Two spin-½ fermions on a ring with a well

Two spin-½ fermions (ħ = m = 1) move in the continuum on a ring of circumference 16, with −8 ≤ x ≤ 8, in the potential v(x) = −0.5χ[−0.5, 0.5], where χ is 1 on its interval and 0 elsewhere. They have the Gaussian repulsion w(r) = exp(−r²) along the chord r = (16/π)|sin(πΔx/16)|. E is the lowest singlet without flux. What does a flux Φ of half a quantum do?

Bounds, including those on one-particle levels, are rounded outwards (lower ones down, upper ones up). Tabulated gaps come from the printed numbers.

The lowest one-particle levels are:
Φ | orbital | free wavenumber | energy to first order in v | certified at least
0 | 1 | 0 | 0 − 0.0313 | −0.0951
0 | 2, 3 | ±(1/8)π | 0.0771 − 0.0313 ± 0.0305 | 0.0353, 0.0762
0 | 4, 5 | ±(1/4)π | 0.3084 − 0.0313 ± 0.0281 | 0.2594, 0.3050
½ | 1, 2 | ±(1/16)π | 0.0193 − 0.0313 ± 0.0310 | −0.0944, 0.0190
Dropping w gives E ≥ −2 × 0.0951 = −0.1902.

A preliminary trial state gives E ≤ −0.07. Bazley's inequality w ≥ P[P(w + c)⁻¹P]⁻¹P − c holds for any projection P and shift c > 0. If P keeps the orbital products with energy under the cutoff −0.07 + c, all others stay at or above −0.07, and a finite matrix gives the bound. For the orbitals (1,1) alone, ⟨w⟩ ≈ 0.334 would become 1/5.100 − 0.1 ≈ 0.096 at c = 0.1. The cutoff 0.03 keeps (1,1), (1,2) and (1,3), where 1/(w + 0.1) ≈ [[5.100, −1.660, 0], [−1.660, 9.006, 0], [0, 0, 8.127]]. From unrounded entries and orbital energies, H becomes [[−0.082, 0.038, 0], [0.038, −0.042, 0], [0, 0, 0.004]], which gives −0.105. The best trial state's main configurations in the first eight orbitals have these uncertified weights.
orbitals | energy | in that matrix's lowest state | in the best trial state
(1,2) | −0.0951 + 0.0353 = −0.0598 | 0.2694 | 0.6393
(1,1) | −2 × 0.0951 = −0.1902 | 0.7306 | 0.3294
(3,3) | 2 × 0.0762 = 0.1524 | left out | 0.0125
(2,2) | 2 × 0.0353 = 0.0706 | left out | 0.0106
(1,4) | −0.0951 + 0.2594 = 0.1643 | left out | 0.0022
(4,4) | 2 × 0.2594 = 0.5188 | left out | 0.0014
(5,5) | 2 × 0.3050 = 0.6100 | left out | 0.0013
all others | – | under 0.0005 | 0.0033

Rayleigh–Ritz gives upper bounds, and gaps are relative to w's effect, 0.111.
c | cutoff | states | lower | upper | gap | time
0.1 | 0.03 | 3 | −0.105 | −0.061 | 40% | 30 ms
0.3 | 0.23 | 8 | −0.086 | −0.074 | 11% | 30 ms
1 | 0.93 | 22 | −0.0797 | −0.0776 | 1.9% | 30 ms
3 | 2.93 | 65 | −0.07889 | −0.07875 | 0.13% | 40 ms
10 | 9.93 | 211 | −0.078855 | −0.078841 | 0.013% | 90 ms
So −0.078855 ≤ E ≤ −0.078841. Even without w, the enclosures of the orbital energies would leave a gap of 2.3×10⁻⁵. The trial state has ⟨w⟩ ≈ 0.0153 and largest natural occupations 1.601, 0.364, 0.029, 0.003.

The same method encloses the other states.
state | bound without w | main orbitals and weight | lower | upper | minus E
lowest triplet at Φ = 0 | −0.0598 | (1,2), over 99% | −0.057490 | −0.057476 | [0.021351, 0.021379]
lowest singlet at Φ = ½ | −0.1888 | (1,2), 95% | −0.060560 | −0.060547 | [0.018281, 0.018308]
lowest triplet at Φ = ½ | −0.0754 | (1,2), over 99% | −0.071484 | −0.071470 | [0.007357, 0.007385]
The flux raises the ground state by between 0.007357 and 0.007385. The ground state is a singlet at Φ = 0 and a triplet at Φ = ½.

Other repulsions give:
w | ground state at Φ = 0 | at Φ = ½ | shift
0.1 exp(−r²) | singlet [−0.15936, −0.15933] | singlet [−0.15624, −0.15620] | [0.00309, 0.00316]
0.25 exp(−r²) | singlet [−0.12449, −0.12446] | singlet [−0.11602, −0.11599] | [0.00844, 0.00850]
0.5 exp(−r²) | singlet [−0.09507, −0.09504] | triplet [−0.07312, −0.07310] | [0.02192, 0.02197]
1.5 exp(−r²) | singlet [−0.07380, −0.07378] | triplet [−0.07018, −0.07016] | [0.00360, 0.00364]